Ground-state bootstrap of four planar rotors with nematic coupling

The angles φⱼ have period 2π, and nⱼ = −i ∂/∂φⱼ has no cut-off. H = n₁² + n₂² + 2n₃² + n₄² + V, with
  V = 2 cos 2φ₃ − 2 cos 2φ₄ − 3 cos(2φ₁ − 2φ₄) − 3 cos(2φ₁ − 2φ₂) − 3 cos(2φ₂ − 2φ₄) − 3 cos(2φ₃ − 2φ₄).
Bound the ground energy E₀ on both sides.

Bounds are rounded outwards (lower ones down, upper ones up). Gaps and growth factors come from the printed numbers.

The ground state is invariant under φ₄ → φ₄ + π, φ₃ → φ₃ + π, φ₂ → φ₂ + π, φ₁ → φ₁ + π, (φ₁, φ₂, φ₃, φ₄) → (−φ₁, −φ₂, −φ₃, −φ₄) and (φ₁, φ₂) → (φ₂, φ₁). For an angle θ, write i[H, θ] = 2κm with [θ, m] = i, and V′ = i[m, V]. The stationarity of m sin tθ is the recursion 2κt⟨m cos tθ m⟩ = ⟨V′ sin tθ⟩ − ½κt³⟨cos tθ⟩. For instance, at t = 1:
  θ = 2φ₁ − 2φ₄: κ = 8, m = 0.25n₁ − 0.25n₄, V′ = −sin 2φ₄ + 3 sin(2φ₁ − 2φ₄) + 1.5 sin(2φ₁ − 2φ₂) + 1.5 sin(2φ₂ − 2φ₄) + 1.5 sin(2φ₃ − 2φ₄)
    ⟨m cos θ m⟩ = (6 + 2⟨cos 2φ₁⟩ − 16⟨cos(2φ₁ − 2φ₄)⟩ + 3⟨cos(2φ₁ − 2φ₃)⟩ + 3⟨cos(2φ₁ − 2φ₂)⟩ + 3⟨cos(2φ₂ − 2φ₄)⟩ − 2⟨cos(2φ₁ − 4φ₄)⟩ − 6⟨cos(4φ₁ − 4φ₄)⟩ − 3⟨cos(4φ₁ − 2φ₂ − 2φ₄)⟩ − 3⟨cos(2φ₁ + 2φ₂ − 4φ₄)⟩ − 3⟨cos(2φ₁ + 2φ₃ − 4φ₄)⟩)/64
  θ = 2φ₁ − 2φ₂: κ = 8, m = 0.25n₁ − 0.25n₂, V′ = 1.5 sin(2φ₁ − 2φ₄) + 3 sin(2φ₁ − 2φ₂) − 1.5 sin(2φ₂ − 2φ₄)
    ⟨m cos θ m⟩ = (6 + 3⟨cos(2φ₁ − 2φ₄)⟩ − 16⟨cos(2φ₁ − 2φ₂)⟩ + 3⟨cos(2φ₂ − 2φ₄)⟩ − 3⟨cos(4φ₁ − 2φ₂ − 2φ₄)⟩ − 6⟨cos(4φ₁ − 4φ₂)⟩ − 3⟨cos(2φ₁ − 4φ₂ + 2φ₄)⟩)/64

For a real periodic F, H is the local energy ε = (H exp F)/exp F plus a positive form in the operators ∂ⱼ − ∂ⱼF. Take
  F = −0.12 cos 2φ₃ + 0.2 cos 2φ₄ + 0.3 cos(2φ₁ − 2φ₄) + 0.34 cos(2φ₁ − 2φ₂) + 0.3 cos(2φ₂ − 2φ₄) + 0.17 cos(2φ₃ − 2φ₄)
  ∂₁F = −0.6 sin(2φ₁ − 2φ₄) − 0.68 sin(2φ₁ − 2φ₂)
  ∂₂F = 0.68 sin(2φ₁ − 2φ₂) − 0.6 sin(2φ₂ − 2φ₄)
  ∂₃F = 0.24 sin 2φ₃ − 0.34 sin(2φ₃ − 2φ₄)
  ∂₄F = −0.4 sin 2φ₄ + 0.6 sin(2φ₁ − 2φ₄) + 0.6 sin(2φ₂ − 2φ₄) + 0.34 sin(2φ₃ − 2φ₄)
  ε = −1.4934 − 0.24 cos 2φ₁ − 0.24 cos 2φ₂ + 0.904 cos 2φ₃ − 1.0368 cos 2φ₄ − 1.008 cos(2φ₁ − 2φ₄) − 0.204 cos(2φ₁ − 2φ₃) − 0.64 cos(2φ₁ − 2φ₂) − 1.008 cos(2φ₂ − 2φ₄) − 0.204 cos(2φ₂ − 2φ₃) + 0.0576 cos 4φ₃ − 0.96 cos(2φ₃ − 2φ₄) + 0.08 cos 4φ₄ + 0.24 cos(2φ₁ − 4φ₄) + 0.24 cos(2φ₂ − 4φ₄) − 0.1632 cos(4φ₃ − 2φ₄) + 0.136 cos(2φ₃ − 4φ₄) + 0.36 cos(4φ₁ − 4φ₄) + 0.408 cos(4φ₁ − 2φ₂ − 2φ₄) + 0.4624 cos(4φ₁ − 4φ₂) + 0.36 cos(2φ₁ + 2φ₂ − 4φ₄) + 0.204 cos(2φ₁ + 2φ₃ − 4φ₄) + 0.408 cos(2φ₁ − 4φ₂ + 2φ₄) + 0.36 cos(4φ₂ − 4φ₄) + 0.204 cos(2φ₂ + 2φ₃ − 4φ₄) + 0.1734 cos(4φ₃ − 4φ₄)
A sum of squares proves ε ≥ −5, so E₀ ≥ −5.

At level L, an operator O combines products of up to L of V's exponentials, and of up to L − 1 with one nⱼ. Every state has ⟨O†O⟩ ≥ 0, and the ground state is stationary and has ⟨O†[H, O]⟩ ≥ 0 too. The least and greatest ⟨H⟩ that they allow bound E₀, by exactly checked semidefinite duals. The gap is from the lower bound to the best trial energy, relative to the energy gained from V, −E₀ ≈ 2.95.

L | operators | lower, from ⟨O†O⟩ alone | lower | upper | gap | seconds
1 | 17 | −4.44 | −3.76 | none | 0.27 | 0.3
2 | 125 | −3.11 | −2.984 | 7.37 | 0.011 | 53

Trial states give E₀ ≤ −1.86 (a product state) and E₀ ≤ −2.953 (all |nⱼ| ≤ 9). With constraints left out at level 2:

restriction | lower | distance from the best trial energy grows by
no new operator uses 2φ₁ − 2φ₂ | −3.10 | ×4.7
no new operator uses 2φ₃ | −2.995 | ×1.4
no new operator uses 2φ₄ | −3.07 | ×3.8

The constraints bound other means too. The last two columns are uncertified.

mean of | certified at level 2, with ⟨H⟩ ≤ the trial energy | an optimum of ⟨O†O⟩ ≥ 0 at level 1 | product state
cos(2φ₁ − 2φ₂) | [0.432, 0.514] | 0.54 | 0.37
cos(2φ₁ − 2φ₄) | [0.450, 0.521] | 0.55 | 0.42